Three proposed lower bounds for masses 5, 1 and 4 and charges −1, −1/2 and 5

In the 3D continuum (ħ = 1), three particles with masses 5, 1 and 4 and charges −1, −1/2 and 5 have
H = p₁²/10 + p₂²/2 + p₃²/8 + 1/(2r₁₂) − 5/r₁₃ − 5/(2r₂₃).
E is the bottom of the spectrum at zero total momentum.
Test these claims.
(a) Give each attracted particle half of p₃²/8, for reduced masses 40/13 and 8/9, and drop the repulsion: E ≥ −(40/13)·5²/2 − (8/9)·(5/2)²/2.
(b) With reduced masses 20/9 and 0.8, the cross term p₁·p₂ vanishes for s orbitals and the repulsion is positive, so E ≥ −250/9 − 5/2.
(c) p₃² = (p₁ + p₂)² ≤ 2p₁² + 2p₂² decouples the particles, with masses 10/7 and 2/3. Dropping the repulsion, E ≥ −(10/7)·5²/2 − (2/3)·(5/2)²/2.

Final and intermediate bounds are rounded outwards (lower ones down, upper ones up) unless marked otherwise, with their coefficients rounded in the safe direction and the masses around a fixed centre up. Gaps come from the printed bounds.

1. A trial state. Any state's mean energy bounds E from above. Put r₁₂ = x + y, r₁₃ = x + z, r₂₃ = y + z, with volume r₁₂r₁₃r₂₃ dx dy dz. For the weight exp(−αx − βy − γz), let Π = αβγ. In units of 1/Π³, the overlap (the integral of 1) is 2(α + β + γ)(αβ + αγ + βγ) − 4Π, and the integral of 1/r₁₂ is 2α²β² + (α + β + γ)Π. By parts, ψ = e^(−F) has ⟨p²⟩ = ⟨∇²F⟩/2. Take ψ = exp(−r₁₂/2 − 13r₁₃/2 − r₂₃/2).
ψ² has (α, β, γ) = (14, 2, 14), Π = 392 and overlap 2·30·252 − 4·392 = 13552. 1/r₁₂ gives 2·28² + 11760 = 13328, 1/r₁₃ gives 2·196² + 11760 = 88592 and 1/r₂₃ gives 2·28² + 11760 = 13328.
Then p₁² gives (1/2)·13328 + (13/2)·88592 = 582512, p₂² gives (1/2)·13328 + (1/2)·13328 = 13328 and p₃² gives (13/2)·88592 + (1/2)·13328 = 582512. The kinetic energy is 0.1·582512 + (1/2)·13328 + (1/8)·582512 = 137729.2 and the net attraction is −(1/2)·13328 + 5·88592 + (5/2)·13328 = 469616.
Multiplying the exponents by λ gives ⟨H⟩ ≤ 10.1631λ² − 34.6528λ. At λ ≈ 1.705, E ≤ −34.6528²/(4·10.1631) ≤ −29.538.

2. A bound that holds. Since p₃² = (p₁ + p₂)² = 2p₁²/3 − 2p₂² + 3((1/3)p₁ + p₂)², the kinetic energy is at least that of masses 2.73 and 2 around a fixed centre. Without 1/(2r₁₂) the ground state is exp(−13.65r₁₃ − 5r₂₃), at −273/8 − 25/4 = −323/8, and the next level is 75/16 higher. The bare ground state has ⟨r₁₂⟩ = 3/27.3 + 3/10 − (3·13.65² + 7·13.65·5 + 3·5²)/(2·18.65³) ≤ 0.3243, so by Cauchy–Schwarz 1/(2r₁₂) is at least (1/2)/0.3243 times its projector. That lifts this one state and leaves the next level where it is.
E ≥ −323/8 + min((1/2)/0.3243, 75/16) ≥ −38.834.

3. The claims.
(a) comes to −41.240 (rounded down), and is sound. The two atoms don't commute, but a sum of operators is at least the sum of their minima.
(b) comes to about −30.278, which the bounds here don't decide. The argument fails. The term (1/4)p₁·p₂ takes both signs, and a correlated state can make it negative.
(c) comes to −19.941 (rounded down), and is false: the trial state lies at least 9.597 below it. That raises the kinetic energy, where a lower bound has to lower it.

Result: −38.834 ≤ E ≤ −29.538. Relative to the trial state's total binding, 29.538, the gaps are 31.5% (Bazley) and 39.6% (claim (a)).